Bound states of a waveguide link with two leads

· · · · A · · · ↑
· · · · B C D E F
· · · · G H · · ·
· I J K L M N O ·
P Q R S T · · ↓ ·
· · U · · · · · ·

A to U are unit squares. Each arrow continues its row or column to infinity. With hard walls, bound the eigenvalues λₙ of −∇² below the continuum.

Bounds are rounded outwards (lower ones down, upper ones up). Gaps and binding energies come from the printed numbers.

The leads are 1 wide, so the continuum's edge is π² = 9.869604. Cutting off the leads and separating these pieces, with Neumann conditions on all sides that aren't entirely wall, can only lower any level that lies below the edge:

piece | size | hard on | levels/π²
A | 1×1 | left, right, top | too high: 1 + (1/2)² = 5/4
BG | 1×2 | left | (1/2)² + 0 = 1/4; (1/2)² + (1/2)² = 1/2; too high: (1/2)² + 1 = 5/4
CHM | 1×3 | bottom, top | 0 + (1/3)² = 1/9; 0 + (2/3)² = 4/9; too high: 0 + 1 = 1
DE | 2×1 | bottom, top | too high: 0 + 1 = 1
F | 1×1 | right, bottom | (1/2)² + (1/2)² = 1/2; too high: (1/2)² + (3/2)² = 5/2
IQ, KS | 1×2 | bottom, top | 0 + (1/2)² = 1/4; too high: 0 + 1 = 1
JR | 1×2 | top | 0 + (1/4)² = 1/16; 0 + (3/4)² = 9/16; too high: 1 + (1/4)² = 17/16
LT | 1×2 | bottom | 0 + (1/4)² = 1/16; 0 + (3/4)² = 9/16; too high: 1 + (1/4)² = 17/16
N | 1×1 | bottom, top | too high: 0 + 1 = 1
O | 1×1 | right, top | (1/2)² + (1/2)² = 1/2; too high: (1/2)² + (3/2)² = 5/2
P | 1×1 | left, bottom, top | too high: (1/2)² + 1 = 5/4
U | 1×1 | left, right, bottom | too high: 1 + (1/2)² = 5/4

With twelve values below 1, at most twelve levels lie there. Hard walls around BCGHLM (2×3, with 13/36 and 25/36) and IJKQRS (3×2, with 13/36 and 25/36) prove at least four.

Cut each lead off. A hard wall at the cut raises the levels. A Robin wall with the coefficient κ = √(t − ε), where t is that lead's threshold, can only lower any level that lies below the energy ε. With ε at the edge, finite elements (Lehmann–Goerisch from below, Ritz from above) bracket the count:

lead kept, in widths | Robin levels ≥ | hard levels ≤ | count | time
0 | 2.688, 3.234, 4.514, 6.007, 7.604, 8.223, 8.246, 9.087, 9.473, 10.26 | 2.689, 3.235, 4.515, 6.010, 7.619, 9.087, 9.365, 10.12 | 7 to 9 | 0.6 s
1/2 | 2.688, 3.234, 4.514, 6.008, 7.614, 8.844, 8.894, 9.088, 9.504, 10.26 | 2.689, 3.235, 4.515, 6.009, 7.617, 9.085, 9.268, 9.669, 9.940 | 8 to 9 | 0.9 s
3/2 | 2.688, 3.234, 4.514, 6.008, 7.615, 9.021, 9.095, 9.117, 9.538, 10.24 | 2.689, 3.235, 4.515, 6.009, 7.617, 9.071, 9.123, 9.247, 9.622, 10.29 | 9 | 0.7 s

Putting ε at each level gives the lower bounds below, and trial tails that decay at the rate κ give the upper ones. Binding is the edge minus the upper bound.

n | κ | lower | upper | binding/edge | gap/binding
1 | 2.679 | 2.68811 | 2.68815 | 72.8% | 0.00056%
2 | 2.575 | 3.23444 | 3.23447 | 67.2% | 0.00045%
3 | 2.313 | 4.51492 | 4.51496 | 54.3% | 0.00075%
4 | 1.964 | 6.00836 | 6.00842 | 39.1% | 0.0016%
5 | 1.501 | 7.61584 | 7.61593 | 22.8% | 0.0040%
6 | 0.9046 | 9.05081 | 9.05101 | 8.29% | 0.024%
7 | 0.8753 | 9.10295 | 9.10317 | 7.77% | 0.029%
8 | 0.8335 | 9.17428 | 9.17454 | 7.04% | 0.037%
9 | 0.55 | 9.56654 | 9.56696 | 3.07% | 0.14%

So exactly nine levels lie below the edge. The maps give the trial probabilities in percent (uncertified), with the sign of ψ, or ± where both signs matter.

n = 1, with under 1% in the leads:
 ·  ·  ·  · <1  ·  ·  ·  ·
 ·  ·  ·  ·  1  1 <1 <1 <1
 ·  ·  ·  ·  6  5  ·  ·  ·
 ·  3 12 16 14  3 <1 <1  ·
<1  3 16 15  5  ·  ·  ·  ·
 ·  · <1  ·  ·  ·  ·  ·  ·

n = 2, with under 1% in the leads:
  ·   ·   ·   ·  <1   ·   ·   ·   ·
  ·   ·   ·   ·  +7  +7  <1  <1  <1
  ·   ·   ·   · +19 +19   ·   ·   ·
  ·  −3  −8  −2  +9  +8  <1  <1   ·
 <1  −4 −11  −3  <1   ·   ·   ·   ·
  ·   ·  <1   ·   ·   ·   ·   ·   ·

n = 3, with under 1% in the leads:
  ·   ·   ·   ·  <1   ·   ·   ·   ·
  ·   ·   ·   ·  −6  −7  <1  <1  <1
  ·   ·   ·   ·  −4  −6   ·   ·   ·
  ·  −7  −6 +10 +15  <1  <1  <1   ·
 <1 −10 −10  +9 +10   ·   ·   ·   ·
  ·   ·  <1   ·   ·   ·   ·   ·   ·

n = 4, with under 1% in the leads:
  ·   ·   ·   ·  −1   ·   ·   ·   ·
  ·   ·   ·   · −14 −15  −1  <1  <1
  ·   ·   ·   ·  ±5  ±6   ·   ·   ·
  ·  +5  ±2  −5 +12 +15  +1  <1   ·
 <1  +7  ±2  −8  ±1   ·   ·   ·   ·
  ·   ·  <1   ·   ·   ·   ·   ·   ·

n = 5, with under 1% in the leads:
  ·   ·   ·   ·  <1   ·   ·   ·   ·
  ·   ·   ·   ·  +4  +2  <1  <1  <1
  ·   ·   ·   ·  ±1  −5   ·   ·   ·
  · +11  ±6  ±5 +10  −8  −1  <1   ·
 +2 +17 −10  ±7 +10   ·   ·   ·   ·
  ·   ·  −1   ·   ·   ·   ·   ·   ·

n = 6, with 12% in the leads:
  ·   ·   ·   ·  <1   ·   ·   ·   ·
  ·   ·   ·   ·  <1  +4  +3  +3  +4
  ·   ·   ·   ·  −6  ±1   ·   ·   ·
  ·  −1  −8  −4  ±2  +6 +13 +18   ·
 <1  +2  +5  +3  +3   ·   ·   ·   ·
  ·   ·  +2   ·   ·   ·   ·   ·   ·

n = 7, with 5% in the leads:
  ·   ·   ·   ·  <1   ·   ·   ·   ·
  ·   ·   ·   ·  <1  −1  −1  −1  −2
  ·   ·   ·   ·  +1  <1   ·   ·   ·
  ·  −6 −17  −9  ±1  −1  −4  −7   ·
 <1  +3 +27  +4  +1   ·   ·   ·   ·
  ·   ·  +9   ·   ·   ·   ·   ·   ·

n = 8, with 28% in the leads:
  ·   ·   ·   ·  <1   ·   ·   ·   ·
  ·   ·   ·   ·  −1  <1  +3 +17 +36
  ·   ·   ·   ·  <1  <1   ·   ·   ·
  ·  <1  <1  <1  <1  −1  −5  −9   ·
 <1  <1  <1  <1  <1   ·   ·   ·   ·
  ·   ·  <1   ·   ·   ·   ·   ·   ·

n = 9, with 16% in the leads (rounding makes the sum 102%):
  ·   ·   ·   ·  −2   ·   ·   ·   ·
  ·   ·   ·   ·  −9 +14  +6  ±1  −4
  ·   ·   ·   · −12  +9   ·   ·   ·
  ·  +1  <1  <1  −4  +6  ±2 −10   ·
 <1  +1  −2  +2  +1   ·   ·   ·   ·
  ·   ·  <1   ·   ·   ·   ·   ·   ·